The ground-state spin of Fe₈ as a butterfly with four outer sites

Sites 1, 2, 3, 4 are Fe³⁺ (s = 5/2); sites 5, 6, 7, 8 are Fe²⁺ (s = 2). H = Σ J Sᵢ·Sⱼ over 13 bonds (model values, cm⁻¹):
J = 60 on 1–2
J = 20 on 1–3, 1–4, 1–5, 1–6, 2–3, 2–4, 2–7, 2–8
J = 6 on 3–5, 3–7, 4–6, 4–8
Without diagonalizing, which total spin from 0 to 18 has the least energy E(S)? M is the total Sᶻ.

Bounds, including those in the coupled state's steps, are rounded outwards (lower ones down, upper ones up). Differences and the percentage come from the printed bounds.

Lieb–Mattis fails on the loop 1–2–3–1, with its 3 antiferromagnetic bonds. A best collinear state turns 2, 5, 6 down and frustrates 1–3, 1–4, 3–7, 4–8, for an energy −1395 + 2×310 = −775 and |M| = 5. Others tie with it at |M| = 0.

S(A) sums the spins on the sites A, and a ⊗ b → c gives the sizes of two spins and of their sum. In a coupled state Sᵢ acts as gᵢS(A) (projection theorem), with g = 1 at first. Joining A to B adds the energy K times the product S(A)·S(B), where K = Σ J gᵢgⱼ over the bonds between them:
  Align S(1,7,8) to 13/2: g = 4/13 for s = 2 and 5/13 for s = 5/2.
  Align S(2,5,6) to 13/2: g = 4/13 for s = 2 and 5/13 for s = 5/2.
  Align S(3,4) to 5: g = 1/2.
  S(1,7,8) with S(2,5,6), 13/2 ⊗ 13/2 → 3: product (12 − 48.75 − 48.75)/2 = −42.75, K = 60×(5/13)×(5/13) + 4×20×(4/13)×(5/13) = 3100/169, energy < −784.17; g scales by 1/2 and 1/2.
  S(1,2,5,6,7,8) with S(3,4), 3 ⊗ 5 → 2: product (6 − 12 − 30)/2 = −18, K = 4×20×(5/26)×(1/2) + 4×6×(2/13)×(1/2) = 124/13, energy −2232/13.
So min E ≤ −784.17 − 2232/13 < −955.86, with S = 2. A matrix-product state certifies E(3) ≤ −965.75. Any sector with a lower bound above that is out.

Split H − 116M into solvable pieces, whose minima add up to a lower bound. M′ is a piece's own M:
  20 S₁·S₂ is least at 5/2 ⊗ 5/2 → 0: 20×(−8.75) = −175
  6 S₃·S₅ − 46M′ is least at 5/2 ⊗ 2 → 9/2: 6×5 − 46×(9/2) = −177; likewise S₃·S₇, S₄·S₆ and S₄·S₈
  20 S₁·S(5,6) − 70M′ is least at 5/2 ⊗ 4 → 5/2: 20×(−10) − 70×(5/2) = −375; likewise S₂·S(7,8)
  10 S(1,2,3)² − 23M′ is least at spin 1/2: 10×0.75 − 23×(1/2) = −4; likewise S(1,2,4)²
Bonds in several pieces get their full J: 3×20 = 60 on 1–2 (and bonds equivalent by symmetry). The pieces' fields total 70 + 2×23 = 116 on 1, 2; 2×46 + 23 = 115 on 3, 4; 70 + 46 = 116 on 5, 6, 7, 8. The field missing on single spins costs at most 2×1×(5/2) = 5. Subtract the squares' s(s+1) terms, 525. The sum is −175 − 4×177 − 2×375 − 2×4 − 5 − 525 = −2171, so at M = S, E(S) ≥ −2171 + 116S. That reaches −965.75 at S ≈ 10.39, and excludes S ≥ 11.

A moment bound minimizes ⟨H⟩ requiring only ⟨O†O⟩ ≥ 0 for spin polynomials O of a given degree (at degree 3, scalars and vectors on connected sites), and that S² acts as S(S+1) in the moments used. Optimality adds two facts about a sector's lowest state: ⟨[H, Sᵢ·Sⱼ×Sₖ]⟩ = 0, and ⟨[O, [H, O]]⟩ ≥ 0 for O = Σ c Sᵢ·Sⱼ. Certified bounds on E(S) (costs are for S = 3), with a dash where one wasn't run:
S | multiplets | degree 1 (10 moments, <0.1 s) ≥ | degree 2 (128, <0.1 s) ≥ | + optimality (128, 0.2 s) ≥ | + degree 3 (645, 0.7 s) ≥ | trial ≤
0 | 1650 | −1148.84 | −943.48 | – | – | –
1 | 4735 | −1177.82 | −959.28 | – | – | –
2 | 7221 | −1190.13 | −968.67 | −968.30 | −963.97 | −963.56
3 | 8844 | −1195.78 | −972.66 | −972.05 | −966.22 | −965.75
4 | 9500 | −1195.54 | −971.72 | −970.24 | −962.97 | −962.44
5 | 9250 | −1189.64 | −965.55 | – | – | –
6 | 8290 | −1178.05 | −951.75 | – | – | –
7 | 6890 | −1160.44 | −931.97 | – | – | –
8 | 5326 | −1136.14 | −904.96 | – | – | –
9 | 3829 | −1103.98 | −867.62 | – | – | –
10 | 2555 | −1061.88 | −813.81 | – | – | –
The spins not listed are already excluded.

Degree 1 removes none; degree 2 removes S = 0, 1 and 5 to 10; optimality removes none; degree 3 removes S = 2 and 4. E(3) is enclosed to 0.47 cm⁻¹ (0.049% of 965.75). So the ground state has S = 3, and not the collinear 0 or 5. The lowest level of another spin lies between −965.55 + 965.75 = 0.2 and −963.56 + 966.22 = 2.66 cm⁻¹ higher.

Uncertified mean ⟨Sᶻᵢ⟩ at M = S = 3 in the last relaxation (trial state in brackets): −0.44 (−0.44) on {1,2}, 2.20 (2.20) on {3,4}, −0.13 (−0.13) on {5,6,7,8}.